Bounds on BH₃⁶⁺ (line with spacings R, 2R and R, R = 1.25 bohr) carried over from other molecules

Two electrons move in the continuum around fixed nuclei: B, H(1), H(2) and H(3) lie on a line in that order, with spacings R, 2R and R, where R = 1.25. In atomic units Ĥ = h₁ + h₂ + 1/r₁₂, with h = −∇²/2 − 5/r_B − 1/r_H(1) − 1/r_H(2) − 1/r_H(3). Energies omit the nuclear repulsion, 1/1.25 + 5/1.25 + 1/2.5 + 1/3.75 + 5/3.75 + 5/5 = 7.8. The point group is C∞v, of whose rotations about the z axis only multiples of 45° are used to sort the states. How well do certified results for other charges and sizes bound the energy E of its lowest singlet and triplet, with no new integral?

Bounds are rounded outwards (lower ones down, upper ones up), with L/κ and its weighted sum rounded down and the cost of missing charge up. Percentages come from the printed numbers.

Let another molecule have the certified lower bound L, and fit on some of these centres when enlarged κ times. Scaling gives κT − ΣZ/r + 1/r₁₂ ≥ L/κ with its charges Z, where T is the kinetic energy. From a library of solved molecules of comparable charge and size, a linear program picks some, with weights w that use no more repulsion than Ĥ has (Σw ≤ 1), and leave a share t = 1 − Σwκ ≥ 0 of T. If charges totalling z are missing once w is rounded down, they and tT are bounded like a hydrogenic atom, which costs z²/t for singlets and 5z²/(8t) for triplets. Then E is at least Σ wL/κ less that cost. Each row names a molecule, its charges and the centres that it is put on, and κ is the first two centres' distance here over that in the molecule (rounded up if irrational). The linear program is run with molecules of up to two, three and then four centres, and a run is left out if it closes under a tenth of the remaining gap to the direct upper bound below.

singlets of diatomics | L | κ | Z at B | Z at H(1) | Z at H(2) | Z at H(3) | L/κ | w
BeHe⁴⁺ (4, 2) on B, H(1) | −15.664 | 1.25/2 = 0.625 | 4 | 2 | 0 | 0 | −25.063 | 0.181
B₂⁸⁺ (5, 5) on B, H(3) | −29.508 | 5/2 = 2.5 | 5 | 0 | 0 | 5 | −11.804 | 0.002
CH⁵⁺ (6, 1) on B, H(1) | −34.009 | 1.25/1.25 = 1 | 6 | 1 | 0 | 0 | −34.009 | 0.636
C₂¹⁰⁺ (6, 6) on H(2), H(3) | −44.857 | 1.25/1.25 = 1 | 0 | 0 | 6 | 6 | −44.857 | 0.164
NH⁶⁺ (7, 1) on B, H(2) | −45.582 | 3.75/2.5 = 1.5 | 7 | 0 | 1 | 0 | −30.388 | 0.014
weighted sum |  | 0.939125 | 4.648 | 0.998 | 0.998 | 0.994 | −33.9718 | 0.997

With z = 0.352 + 0.002 + 0.002 + 0.006 and t = 0.060875, E ≥ −33.9718 − 2.1527 = −36.1245.

singlets of up to four centres | L | κ | Z at B | Z at H(1) | Z at H(2) | Z at H(3) | L/κ | w
LiHe₂H⁶⁺ (3, 1, 2, 2) on B, H(1), H(2), H(3) | −11.037 | 1.25/1.25 = 1 | 3 | 1 | 2 | 2 | −11.037 | 7/22
CH₃⁷⁺ (6, 1, 1, 1) on B, H(1), H(2), H(3) | −35.580 | 1.25/1 = 1.25 | 6 | 1 | 1 | 1 | −28.464 | 4/11
BH⁴⁺ (5, 1) on B, H(1) | −23.032 | 1.25/2 = 0.625 | 5 | 1 | 0 | 0 | −36.852 | 2/11
NH⁶⁺ (7, 1) on B, H(1) | −46.116 | 1.25/1.5 = 5/6 | 7 | 1 | 0 | 0 | −55.340 | 3/22
weighted sum |  | 1 | 5 | 1 | 1 | 1 | −28.1091 | 1

No charge is missing, so E ≥ −28.1091. From above, the library's best singlet trial function for this shape, that of CH₃⁷⁺ (6, 1, 1, 1) on B, H(1), H(2), H(3), with κ = 1.25, has T ≤ 32.386, 1/r₁₂ ≤ 3.437 and Σ1/r ≥ 11.370 at B, 2.012 at H(1), 0.667 at H(2) and 0.500 at H(3), so E ≤ 32.386/1.25² + (3.437 − 5·11.370 − 2.012 − 0.667 − 0.500)/1.25 ≤ −24.546.

triplets of diatomics | L | κ | Z at B | Z at H(1) | Z at H(2) | Z at H(3) | L/κ | w
BH⁴⁺ (5, 1) on B, H(1) | −15.928 | 1.25/2 = 0.625 | 5 | 1 | 0 | 0 | −25.485 | 0.25
BLi⁶⁺ (5, 3) on B, H(2) | −19.815 | 3.75/2.5 = 1.5 | 5 | 0 | 3 | 0 | −13.210 | 0.125
CH⁵⁺ (6, 1) on B, H(1) | −23.370 | 1.25/1.25 = 1 | 6 | 1 | 0 | 0 | −23.370 | 0.375
NLi⁸⁺ (7, 3) on B, H(1) | −36.547 | 1.25/1.25 = 1 | 7 | 3 | 0 | 0 | −36.547 | 0.125
OB¹¹⁺ (8, 5) on H(3), H(2) | −56.676 | 1.25/1 = 1.25 | 0 | 0 | 5 | 8 | −45.341 | 0.125
weighted sum |  | 1 | 5 | 1 | 1 | 1 | −27.0223 | 1

No charge is missing, so E ≥ −27.0223.

triplets of up to four centres | L | κ | Z at B | Z at H(1) | Z at H(2) | Z at H(3) | L/κ | w
LiHe₂H⁶⁺ (3, 1, 2, 2) on B, H(1), H(2), H(3) | −11.034 | 1.25/1.25 = 1 | 3 | 1 | 2 | 2 | −11.034 | 7/22
CH₃⁷⁺ (6, 1, 1, 1) on B, H(1), H(2), H(3) | −25.152 | 1.25/1 = 1.25 | 6 | 1 | 1 | 1 | −20.122 | 4/11
BH⁴⁺ (5, 1) on B, H(1) | −15.928 | 1.25/2 = 0.625 | 5 | 1 | 0 | 0 | −25.485 | 2/11
NH⁶⁺ (7, 1) on B, H(1) | −30.875 | 1.25/1.5 = 5/6 | 7 | 1 | 0 | 0 | −37.050 | 3/22
weighted sum |  | 1 | 5 | 1 | 1 | 1 | −20.5139 | 1

No charge is missing, so E ≥ −20.5139. From above, the library's best triplet trial function for this shape, that of CH₃⁷⁺ (6, 1, 1, 1) on B, H(1), H(2), H(3), with κ = 1.25, has T ≤ 21.620, 1/r₁₂ ≤ 1.135 and Σ1/r ≥ 7.303 at B, 2.758 at H(1), 0.771 at H(2) and 0.554 at H(3), so E ≤ 21.620/1.25² + (1.135 − 5·7.303 − 2.758 − 0.771 − 0.554)/1.25 ≤ −17.733.

Solving this system directly shows the losses. In brackets is each bound's distance from the direct upper bound, relative to the ionization energy (the ion's ground energy, from a separate trial function, less this level's upper bound: −13.769 + 24.570 = 10.801 for ¹Σ⁺, −13.769 + 17.766 = 3.997 for ³Σ⁺):

spin | direct enclosure | direct, without electron repulsion | carried lower bounds | carried upper bound
singlet | [−24.5705981, −24.5705859] | −27.546 (28%) | −36.1245 (107%), −28.1091 (33%) | −24.546 (0.23%)
triplet | [−17.766794, −17.766418] | −18.741 (24%) | −27.0223 (232%), −20.5139 (69%) | −17.733 (0.84%)

The carried bounds alone put the triplet at least 4.0321 above the singlet.